Choosing N-representability conditions beyond P, Q and G: 8 electrons in 8 orbitals of ZnClH₂⁻

ZnClH₂⁻, trigonal planar at the metal. Bond lengths in Å: Zn–Cl 2.19; Zn–H3, Zn–H4 1.58. We keep 8 electrons in 8 atom-centred combinations of RHF/def2-SVP orbitals, and freeze the other 42. They are 1 = sp(Zn→Cl), 2 = sp(Cl→Zn), 3 = sp(Zn→H3), 4 = s(H3), 5 = sp(Zn→H4), 6 = s(H4), 7 = p(Cl), 8 = p(Zn).

H = Σ h_pq E_pq + ½ Σ (pq|rs)(E_pq E_rs − δ_qr E_ps), where E_pq = a_p†a_q + b_p†b_q, and a and b annihilate up and down electrons. Our bounds are for this finite model, defined by these rounded integrals, with h_pq = h_qp, (pq|rs) = (qp|rs) = (rs|pq) and all others zero. Repulsion integrals under 6 were replaced by their mean field. All energies are in millihartree.
h11 = −1844, h22 = −2812, h33 = −1549, h44 = −1720, h55 = −1549, h66 = −1720, h77 = −2289, h88 = −1677, h12 = −333, h13 = −121, h14 = −2, h15 = −121, h16 = −2, h23 = 5, h24 = −17, h25 = 5, h26 = −17, h34 = −250, h35 = −79, h36 = −16, h45 = −16, h46 = −27, h56 = −250, h78 = −51
(11|11) = 361, (11|22) = 347, (11|33) = 291, (11|44) = 242, (11|55) = 291, (11|66) = 242, (11|77) = 283, (11|88) = 314, (22|22) = 718, (22|33) = 228, (22|44) = 183, (22|55) = 228, (22|66) = 183, (22|77) = 521, (22|88) = 254, (33|33) = 369, (33|44) = 383, (33|55) = 285, (33|66) = 236, (33|77) = 194, (33|88) = 317, (44|44) = 833, (44|55) = 236, (44|66) = 189, (44|77) = 159, (44|88) = 267, (55|55) = 369, (55|66) = 383, (55|77) = 194, (55|88) = 317, (66|66) = 833, (66|77) = 159, (66|88) = 267, (77|77) = 530, (77|88) = 217, (88|88) = 362
(12|12) = 11, (13|13) = 30, (15|15) = 30, (17|17) = 9, (18|18) = 38, (27|27) = 70, (34|34) = 16, (35|35) = 27, (38|38) = 46, (56|56) = 16, (58|58) = 46
(11|12) = 22, (11|13) = 18, (11|14) = 6, (11|15) = 18, (11|16) = 6, (11|34) = −6, (11|35) = −7, (11|36) = 6, (11|45) = 6, (11|56) = −6, (11|78) = 6, (22|12) = 17, (22|13) = 20, (22|14) = 8, (22|15) = 20, (22|16) = 8, (22|23) = −10, (22|25) = −10, (22|34) = −10, (22|35) = −23, (22|36) = 9, (22|45) = 9, (22|56) = −10, (33|13) = 10, (33|15) = −21, (33|16) = 8, (33|35) = 20, (33|36) = 6, (33|56) = −7, (44|14) = −7, (44|15) = −26, (44|16) = 8, (44|23) = 6, (44|25) = 6, (44|34) = −39, (44|35) = 12, (44|36) = 9, (44|45) = −12, (44|56) = −9, (55|13) = −21, (55|14) = 8, (55|15) = 10, (55|34) = −7, (55|35) = 20, (55|45) = 6, (66|13) = −26, (66|14) = 8, (66|16) = −7, (66|23) = 6, (66|25) = 6, (66|34) = −9, (66|35) = 12, (66|36) = −12, (66|45) = 9, (66|56) = −39, (77|12) = 7, (77|13) = 16, (77|14) = 6, (77|15) = 16, (77|16) = 6, (77|23) = −7, (77|25) = −7, (77|34) = −8, (77|35) = −19, (77|36) = 7, (77|45) = 7, (77|56) = −8, (77|78) = −6, (88|12) = 7, (88|13) = 9, (88|15) = 9, (88|35) = 17
(13|35) = −15, (13|36) = 6, (15|35) = −15, (15|45) = 6, (17|18) = 11, (17|27) = 11, (18|27) = 16, (18|38) = 18, (18|58) = 18, (38|58) = 23

How cheaply can we bound the energy E of the lowest singlet to within 0.3? The variational 2-RDM (two-electron reduced density matrix) lower bound, or bootstrap, is a semidefinite program. Its unknowns are the one- and two-body moments (expectation values), and it minimizes ⟨H⟩ under conditions that the true state meets. The moments that it finds, the minimizer, need not be those of any state. They can be taken real, and averaged over spin rotations and the changes of orbitals' signs that leave H unchanged. We start with the sum rules ⟨N⟩ = 8, ⟨E_pq N⟩ = 8⟨E_pq⟩ and ⟨S²⟩ = 0, and with ⟨O†O⟩ ≥ 0 for every O that removes two electrons (the P condition), adds two (Q) or moves one (G). At each step we try further conditions, going on to larger ones, up to a limit, if none gains much. We shortlist them by their results, and from that list keep the cheapest that meets the target, or else the cheapest that gains at least three quarters as much as the best.

For orbital 1, say, α1 = a1†a1, β1 = b1†b1, α1′ = 1 − α1, S1 is its spin, and s1 and d1 project on single and double occupation. A configuration lists the number of electrons in each orbital. The upper bound comes from a trial state, here the lowest singlet eigenvector, at −10258.554. Its main configurations, with their weights rounded down, are 02111120 18.0%, 02021120 11.2%, 02110220 11.2%, 11111120 9.4%, 02020220 7.0%, 11021120 5.8%. Numbers are computed in floating point unless they are called proved. Proved bounds are rounded outwards. Unproved energies and gains can be off by 1 in their last digit, as we round them so that they add up. Working uses the printed numbers, an expectation value given without working uses the unrounded moments, and a 0 may be a small number rounded.

Step 1. P, Q and G give −10261.571, which leaves a gap of 3.017. We show a few of the moments, rounded, in units of 10⁻⁴. We mostly pick ones that differ a lot from the trial state's, or that a test below depends on.
moment | meaning | trial state | minimizer
d8 | p(Zn) doubly occupied | 11 | 28
S1·S3 | spin correlation of sp(Zn→Cl) and sp(Zn→H3) | 4 | 30
S1·S5 | spin correlation of sp(Zn→Cl) and sp(Zn→H4) | 4 | 30
S2·S4 | spin correlation of sp(Cl→Zn) and s(H3) | −5 | 18
S7·S8 | spin correlation of p(Cl) and p(Zn) | −391 | −419
E53 | an electron from sp(Zn→H3) to sp(Zn→H4) | 935 | 961
E87 | an electron from p(Cl) to p(Zn) | 3169 | 3246
Against the trial state, the minimizer changes the terms of H that move no electrons by +1.33. Among the others, it saves most on moving an electron from sp(Zn→H3) to sp(Zn→H4) (−1.02), then an electron from p(Cl) to p(Zn) (−0.98), then an electron from sp(Zn→H3) to sp(Zn→Cl) (−0.78).

Erdahl's T1 condition is ⟨O†O + OO†⟩ ≥ 0 for any sum O of products of three annihilators. The three-body terms cancel. T2 is like T1, but for products of a creator followed by two annihilators. The negative eigenvalues of the whole T1 matrix, over spin orbitals, add up to −1162 in those units, with most weight on products of the orbitals 348 (5%), 568 (5%), 346 (3%) and 456 (3%). Those of T2 add up to −5577, led by 3†48 (1%), 5†68 (1%), 4†48 (1%) and 6†68 (1%).

To find the numbered tests, we scan thousands of simple inequalities at the minimizer, and pick a few that it breaks, favouring short ones with a large estimated gain. For contrast, we sometimes add one that it meets.

(1) X = β7′ + α8 − β8 takes integer values, so X(X − 1) ≥ 0.
⟨½X(X − 1)⟩ = ⟨β8 + β7′α8 − β7′β8 − α8β8⟩ = 304 + 10 − 289 − 28 = −3, which is impossible. The trial state gives 1.6.

T2′ extends T2 by letting each of its two squares add its own single annihilators, on any of the same orbitals, to O. Braces limit O to some orbitals. Three sets in braces give the orbitals for each of O's three factors. Doublet or quartet limits O to that spin. We can ask that a few orbitals have a positive reduced density matrix, with only the electron numbers and spins that the other orbitals can complete. Its higher moments are new unknowns, shared with any other condition on those orbitals.
A condition's cost is its number of Lagrange multipliers: one for an equation or inequality, and r(r + 1)/2 for each spin block with r rows, which makes 6304 for P, Q and G. Its least eigenvalue is that of its matrix at the current minimizer, in the moments' units, with a row for each distinct product of operators. Its gain is the rise in the bound when we add it and solve again. A density matrix has a row for each allowed state. Higher moments are chosen to make the least eigenvalue as large as possible, even where kept conditions share them.
To search for good orbitals for a type of condition, we estimate the gains of many choices, solve with up to three of the most promising, and list the best. Other candidates may just take the orbitals of a numbered test. In all we solve with 11 conditions, and list 7.
condition | cost | least eigenvalue | gain
density matrix of {7,8} | 15 | −0.79 | 0.023
(1) for every choice of orbitals | 56 | – | 0.020
T1 on {3,4,5,6} | 220 | −12 | 0.084
density matrices of {1,7,8}, {2,7,8}, {3,7,8} and {4,7,8} | 420 | −0.51 | 0.081
quartet T2 on {3,4,5}†{1,3,4,5,6}{2,3,4,5,6} | 1035 | −12 | 0.491
T2′ on {1,4,5}†{3,6}{2,3,4,6} | 1296 | −7.8 | 0.241
T1 on {1,3,6}{2,3,5,6}{3,4,5,6} | 1516 | −20 | 0.772
We keep T1 on {1,3,6}{2,3,5,6}{3,4,5,6}, and the gap falls to 2.245.

Step 2.
moment | meaning | trial state | minimizer
d8 | p(Zn) doubly occupied | 11 | 30
S1·S3 | spin correlation of sp(Zn→Cl) and sp(Zn→H3) | 4 | 24
S2·S4 | spin correlation of sp(Cl→Zn) and s(H3) | −5 | 15
S7·S8 | spin correlation of p(Cl) and p(Zn) | −391 | −414
E87 | an electron from p(Cl) to p(Zn) | 3169 | 3228

The negative eigenvalues of T1 add up to −779, led by 568 (7%), 348 (6%), 347 (4%) and 567 (4%). Those of T2 add up to −3771, led by 5†68 (2%), 3†48 (2%), 6†68 (1%) and 4†48 (1%).

(2) This tests the amplitude for moving two electrons from sp(Zn→H3) and p(Cl) to s(H3) and p(Zn) with the T2 operators u = b8†a7a8 and v = b3†a4a8, writing (u,v) for ⟨u†v + vu†⟩.
(u,u) = ⟨α7α8β8′ + α7′α8′β8⟩ = ⟨α8 − α7′α8 + α7′β8 − α8β8⟩ = 303 − 282 + 6 − 30 = −3, which is already impossible
(v,v) = ⟨β3′α4α8 + β3α4′α8′⟩ = ⟨β3 − β3α4 − β3α8 + α4α8⟩ = 3799 − 2755 − 103 + 172 = 1113
(u,v) = ⟨−a4†b8†b3a7⟩ = −33
For O = 20u + v, (O,O) = 400(−3) + 1113 + 40(−33) = −1407, which is impossible. The trial state gives 1131. Mixing in 1407/2538 ≈ 55% of the trial state would repair it, so alone it can close at most that much of the gap.

We solve with 15 conditions, and list 10.
condition | cost | least eigenvalue | gain
(2) alone | 1 | – | 0.053
(2) with any coefficients | 3 | −4.2 | 0.065
T2 on {3,5,8}†{8}{4,6,7} | 216 | −6.3 | 0.118
quartet T2 on {4,5,6,8}†{5,7,8}{6,7,8} | 300 | −10 | 0.155
T1 on {2,5,6,7,8} | 875 | −17 | 0.116
density matrix of {3,5,7,8} | 945 | −0.31 | 0.269
quartet T2 on {3,4,5}†{1,3,4,5,6}{2,3,4,5,6} | 1035 | −4.4 | 0.109
T2′ on {5,6,8}†{5,6,7}{5,6,8} | 1446 | −12 | 0.131
T1 on {1,3,4,5,6,8} | 2695 | −12 | 0.514
quartet T2 on {3,4,5,8}†{1,4,5,6,7,8}{3,4,5,6,7,8} | 3570 | −15 | 0.463
We keep T1 on {1,3,4,5,6,8}, and the gap falls to 1.731.

Step 3.
moment | meaning | trial state | minimizer
S1·S3 | spin correlation of sp(Zn→Cl) and sp(Zn→H3) | 4 | 26
S1·S5 | spin correlation of sp(Zn→Cl) and sp(Zn→H4) | 4 | 26
S2·S4 | spin correlation of sp(Cl→Zn) and s(H3) | −5 | 15
E13 | an electron from sp(Zn→H3) to sp(Zn→Cl) | 682 | 698
E15 | an electron from sp(Zn→H4) to sp(Zn→Cl) | 682 | 698

The negative eigenvalues of T1 add up to −440, led by 568 (5%), 128 (5%), 348 (5%) and 668 (3%). Those of T2 add up to −2382, led by 5†68 (2%), 3†48 (2%), 6†68 (1%) and 4†48 (1%).

We solve with 13 conditions, and list 7.
condition | cost | least eigenvalue | gain
density matrix of {3,5,7,8} | 945 | −0.16 | 0.126
T2′ on {5,6,8}†{6,8}{5,7,8} | 981 | −6.8 | 0.052
T1 on {3,4,6,7}{3,4,5,6,8}{3,4,5,6,8} | 2226 | −12 | 0.164
T2 on {3,4,5,6}†{7,8}{3,4,5,6} | 2608 | −9.5 | 0.119
T1 on {1,2,3,4,5,6,8} | 6958 | −7.3 | 0.497
quartet T2 on {3,4,5,6,7,8}†{2,4,5,6,7,8}{3,4,5,6,7,8} | 8001 | −12 | 0.354
T1 on {1,5,8}{2,3,4,6,7,8}{1,3,4,5,6,7,8} | 8707 | −13 | 0.536
We keep T1 on {1,2,3,4,5,6,8}, and the gap falls to 1.234.

Step 4. The unit is now 10⁻⁵.
moment | meaning | trial state | minimizer
d8 | p(Zn) doubly occupied | 114 | 182
S2·S4 | spin correlation of sp(Cl→Zn) and s(H3) | −52 | 50
S2·S6 | spin correlation of sp(Cl→Zn) and s(H4) | −52 | 50
S7·S8 | spin correlation of p(Cl) and p(Zn) | −3913 | −4061
E87 | an electron from p(Cl) to p(Zn) | 31687 | 32076
Against the trial state, the minimizer changes the terms of H that move no electrons by +0.44. Among the others, it saves most on moving an electron from p(Cl) to p(Zn) (−0.48), then an electron from sp(Zn→H3) to sp(Zn→Cl) (−0.38), then an electron from sp(Zn→H4) to sp(Zn→Cl) (−0.38).

The negative eigenvalues of T1 add up to −2721, led by 348 (5%), 568 (5%), 448 (4%) and 668 (4%). Those of T2 add up to −15520, led by 3†48 (2%), 5†68 (2%), 4†48 (1%) and 6†68 (1%).

(3) This tests the amplitude for moving an electron from p(Cl) to p(Zn) with the T2 operators u = b8†a7a8 and v = b7†a7a8.
(u,u) = ⟨α7α8β8′ + α7′α8′β8⟩ = ⟨α8 − α7′α8 + α7′β8 − α8β8⟩ = 2878 − 2761 + 54 − 182 = −11, which is already impossible
(v,v) = ⟨α7β7′α8 + α7′β7α8′⟩ = ⟨α7′ − α7′β7′ − α7′α8 + β7′α8⟩ = 2794 − 55 − 2761 + 54 = 32
(u,v) = ⟨b8†b7α7′ − b8†b7α8⟩ = 221 − 216 = 5
For O = 4u − v, (O,O) = 16(−11) + 32 − 8(5) = −184, which is impossible. The trial state gives 273.

(4) W = 8 S7·S8 + 3 S4·S8 vanishes unless p(Zn) has an unpaired electron. If only orbital 7 has one too, W ≥ −6, and if only 4 has, W ≥ −9/4. If both have, W is 11/4 in the quartet and −25/4 or ¾ in the doublets. So W ≥ −(25/4) s8.
⟨(25/4) s8 + 8 S7·S8 + 3 S4·S8⟩ = (25/4)(5392) + 8(−4061) + 3(−220) = 552, so it holds. The trial state gives 1126.

We solve with 13 conditions, and list 10.
condition | cost | least eigenvalue | gain
(3) with any coefficients | 3 | −12 | 0.008
T2 on {7,8} | 39 | −12 | 0.008
density matrix of {3,5,7,8} | 945 | −1.4 | 0.099
T2′ on {7,8}†{7,8}{1,2,3,4,5,6} | 2380 | −68 | 0.118
quartet T2 on {2,3,4,5,6,7,8}†{3,6,7,8}{4,6,7,8} | 2485 | −61 | 0.117
T1 on {1,5,8}{2,3,4,6,7,8}{1,3,4,5,6,7,8} | 8707 | −87 | 0.260
T2′ on {1,3,4,5,6} | 10455 | −66 | 0.163
all of T1 | 15792 | −112 | 0.465
T2′ on {3,5,7,8}†{1,3,5,7,8}{3,4,5,6,7,8} | 21385 | −177 | 0.302
quartet T2 | 25200 | −115 | 0.587
We keep all of T1, and the gap falls to 0.769.

Step 5. The unit is now 10⁻⁴.
moment | meaning | trial state | minimizer
S1·S3 | spin correlation of sp(Zn→Cl) and sp(Zn→H3) | 4 | 14
S1·S5 | spin correlation of sp(Zn→Cl) and sp(Zn→H4) | 4 | 14
S2·S4 | spin correlation of sp(Cl→Zn) and s(H3) | −5 | 4
E13 | an electron from sp(Zn→H3) to sp(Zn→Cl) | 682 | 687
E15 | an electron from sp(Zn→H4) to sp(Zn→Cl) | 682 | 687

The negative eigenvalues of T2 add up to −349, led by 1†12 (2%), 3†34 (2%), 5†56 (2%) and 4†34 (2%).

We solve with 6 conditions, and list 5.
condition | cost | least eigenvalue | gain
density matrix of {3,4,5,6} | 945 | −0.07 | 0.052
T2′ on {1,2,3,4,5,6}†{4,5,6}{3,4,5,6} | 5919 | −2.6 | 0.053
quartet T2 | 25200 | −3.0 | 0.222
T2′ on {1,2,3,4,5,6}†{1,2,4,5,6}{1,2,3,4,5,6} | 28848 | −7.3 | 0.321
T2′ on {1,2,3,4,5,6} | 30201 | −7.5 | 0.331
We keep T2′ on {1,2,3,4,5,6}†{1,2,4,5,6}{1,2,3,4,5,6}, and the gap falls to 0.448.

Step 6.
moment | meaning | trial state | minimizer
S3·S7 | spin correlation of sp(Zn→H3) and p(Cl) | −12 | −21
S3·S8 | spin correlation of sp(Zn→H3) and p(Zn) | 11 | 20
S4·S8 | spin correlation of s(H3) and p(Zn) | −13 | −21
E13 | an electron from sp(Zn→H3) to sp(Zn→Cl) | 682 | 685
E87 | an electron from p(Cl) to p(Zn) | 3169 | 3187

The negative eigenvalues of T2 add up to −132, led by 8†78 (5%), 8†18 (4%), 8†28 (4%) and 2†12 (3%).

condition | cost | least eigenvalue | gain
density matrices of {1,2,7,8} and {2,5,7,8} | 1890 | −0.04 | 0.027
quartet T2 | 25200 | −1.9 | 0.059
T2 on {1,2,3,4,7,8}†{1,2,3,4,5,7,8}{1,2,3,4,5,7,8} | 51366 | −2.5 | 0.052
We keep quartet T2, and the gap falls to 0.389.

In one more step we solve with 3 conditions, but the one that we would keep narrows the gap by only 4%. We stop without it.

These six additions cost 81009, and fall short of the target. Leaving out each addition in turn would lose 0.000, 0.000, 0.000, 0.056, 0.158 and 0.059. For comparison, P, Q and G would leave 0.769 with all of T1 at a cost of 15792, or 0.030 with all of T2′ at a cost of 164856.

For the conditions that we kept, the Lagrange multipliers write H as a constant plus terms with nonnegative expectation values (a sum-of-squares certificate, too long to print). Rounding them and the trial state, checking in exact arithmetic and rounding the result outwards proves −10258.944 ≤ E ≤ −10258.554.
Evaluating the certificate in the trial state shows where the remaining gap is, rounded so as to add up: 0.008 in P, 0.010 in Q, 0.047 in G, 0.111 in all of T1, 0.112 in T2′ on {1,2,3,4,5,6}†{1,2,4,5,6}{1,2,3,4,5,6} and 0.101 in quartet T2. The other conditions have under 0.001 each.